Exactly solvable pieces for the spin-1 Heisenberg model on the triangle-decorated tungsten carbide net, J = (1, −1/2)

Spins 1 sit on the infinite tungsten carbide net with an extra site joined to both ends of every bond. Its 3D cell has eight sites (A1, A2, B1 to B6), and A2(−1,0,0) is A2 shifted by (−1,0,0) cells. Each cell's 18 bonds form two symmetry classes:
class 1, J₁ = 1: A1–A2, A1–A2(−1,0,0), A1–A2(0,1,0), A1–A2(0,0,1), A1–A2(−1,0,1), A1–A2(0,1,1) (original bonds, making a connected net)
class 2, J₂ = −1/2: A1–B1, A1–B2, A1–B3, A1–B4, A1–B5(0,1,1), A1–B6(−1,0,0), A2–B1, A2–B2(0,0,−1), A2–B3(1,0,−1), A2–B4(0,−1,0), A2–B5, A2–B6 (making a connected net)
H = Σ J Sᵢ·Sⱼ counts each bond once, with ħ = 1. Bound the ground-state energy per site, e.

Decimal bounds are rounded outwards (lower ones down, upper ones up). Gaps and percentages come from the printed numbers.

Let cₖ be the mean of ⟨S·S⟩ over class k. The classes have 3/4 and 3/2 bonds per site, so e = (3/4)c₁ − (3/4)c₂. An operator inequality on a small piece, averaged over its symmetry copies, constrains c₁ and c₂ in any state. Minimizing e under such constraints gives a lower bound. A piece's sites are numbered as listed, and a sum of spins shares its letter with its quantum number.

Single bonds allow −2 ≤ c₁, c₂ ≤ 1, so e ≥ −9/4, with the optimum c = (−2, 1).

Stars.
(a) On the six-arm star {A1, A2, A2(−1,0,0), A2(0,1,0), A2(0,0,1), A2(−1,0,1), A2(0,1,1)}, K = S₂+…+S₇ and T = S₁+K give S₁·K = (1/2)T(T+1) − (1/2)K(K+1) − 1, with minimum −7 at (K, T) = (6, 5) (next −6 at (5, 4), then −5 at (4, 3)). Its six bonds of class 1 give 6c₁ ≥ −7, which the last optimum's −12 violates.
By c₂ ≤ 1 and (a), e = (3/4)(−c₂) + (1/8)(6c₁) ≥ −3/4 − 7/8 = −13/8, now at c = (−7/6, 1).

Simplices gain nothing, as c = (−7/6, 1) still satisfies the one inequality kept for these pieces: c₁ + 2c₂ ≥ −3, from equal weights on the triangle {A1, A2, B1}.

Complete multipartite pieces.
(b) On the complete bipartite graph of 2 + 3 sites {A1, A1(0,0,1), A2(0,0,1), A2(−1,0,1), A2(0,1,1)}, K = S₁+S₂, L = S₃+S₄+S₅ and T = K+L give K·L = (1/2)T(T+1) − (1/2)L(L+1) − (1/2)K(K+1), with minimum −8 at (K, L, T) = (2, 3, 1) (next −6 at (2, 2, 0) and (2, 3, 2)). Its six bonds of class 1 give 6c₁ ≥ −8, which the last optimum's −7 satisfies.
They gain nothing, as c = (−7/6, 1) still satisfies the one inequality kept for these pieces.

Pieces with weighted inner bonds.
(c) On the triangle {B1, A1, A2}, K = S₂+S₃ and T = S₁+K give −S₁·K + S₂·S₃ = −(1/2)T(T+1) + K(K+1) − 1, with minimum −2 at (K, T) = (0, 1) and (1, 2) (next −1 at (2, 3), then 0 at (1, 1)). Its bonds 2–3 (class 1) and 1–2, 1–3 (class 2), counted with their weights, give c₁ − 2c₂ ≥ −2, which the last optimum's −19/6 violates.
By (a) and (c), e = (1/16)(6c₁) + (3/8)(c₁ − 2c₂) ≥ −7/16 − 3/4 = −19/16, now at c = (−7/6, 5/12).

Trial states give upper bounds.
Point the spins in a plane, with A1 at 0°, A2 at 150°, B1 at 75°, B2 at 75°, B3 at 75°, B4 at 75°, B5 at 75°, B6 at 75° in every cell. Then c₁ = cos 150° and c₂ = cos 75°, so e ≤ −0.8436.
Put A2 down and A1, B1, B2, B3, B4, B5 and B6 up in every cell. Then 6 of 6 and 6 of 12 bonds are antiparallel, so c = (−1, 0) and e ≤ −3/4 = −0.75.
On each antiparallel bond of class 1, with i up and j down, now apply exp(−2iθ SˣᵢSʸⱼ), and write s = sin θ, u = cos θ. These gates commute, and a partner of spin S shortens a site's mean spin by u^(2S). Summing 2S over a site's partners gives m = 12 (A1, A2) and 0 (B1, B2, B3, B4, B5, B6). With g = uᵐ⁻¹, a gated bond's ⟨S·S⟩ is multiplied by gᵢgⱼ + s(gᵢ + gⱼ), and any other's by u^(2S) for each partner that its ends don't share:
  c₁ = −u²² − 2su¹¹
  c₂ = 0
At s = 0.09, c ≈ (−1.08655, 0) and e ≤ −0.8149.

Each row keeps the pieces above it, except in the last column. Gaps run from the exact fractions above to the −0.8436 of the coplanar state, relative to its magnitude.
pieces added | inequalities kept for these pieces (the strongest for each left side) | e ≥ | gap | e ≥ from these and single bonds
single bonds | 4 | −2.2500 | 167% | −2.2500
stars | 7 | −1.6250 | 93% | −1.6250
simplices | 1 | −1.6250 | 93% | −2.2500
complete multipartite pieces | 1 | −1.6250 | 93% | −1.7500
pieces with weighted inner bonds | 22 | −1.1875 | 41% | −1.3500
The last column also rests on:
  6c₁ + 3c₂ ≥ −9, from weights 2 (1–2, 1–3, 1–4, 1–5) and 1 (4–5) on the 5-site piece {A1, A2(−1,0,0), A2(0,1,0), A2, B1}
  for complete multipartite pieces, e = (3/4)(−c₂) + (1/8)(6c₁) ≥ −3/4 − 1 = −7/4
  for pieces with weighted inner bonds, e = (9/20)(c₁ − 2c₂) + (1/20)(6c₁ + 3c₂) ≥ −9/10 − 9/20 = −27/20
Of the inequalities kept in all rows together, 26 aren't printed above, as no bound in the table needs them.

So −1.1875 ≤ e ≤ −0.8436. The coplanar state, with c ≈ (−0.8660, 0.2588), leaves slack 1.8040 in (a) and 0.6164 in (c). Multiplied by 1/16 and 3/8, that is 33% and 67% of the gap of 0.3439. With e ≤ −0.8436, single bonds and the lettered inequalities force −1.167 ≤ c₁ ≤ −0.249; −0.042 ≤ c₂ ≤ 0.876.

Varying J₂ alone also uses:
  c₁ − 4c₂ ≥ −3, from weights 1 (2–3) and −2 (1–2, 1–3) on the triangle {B1, A1, A2}
The bound is then a broken line:
J₂ | optimal c | e ≥
−2 to −1 | (−1, 1/2) | −3/4 + (3/4)J₂
−1 to 0 | (−7/6, 5/12) | −7/8 + (5/8)J₂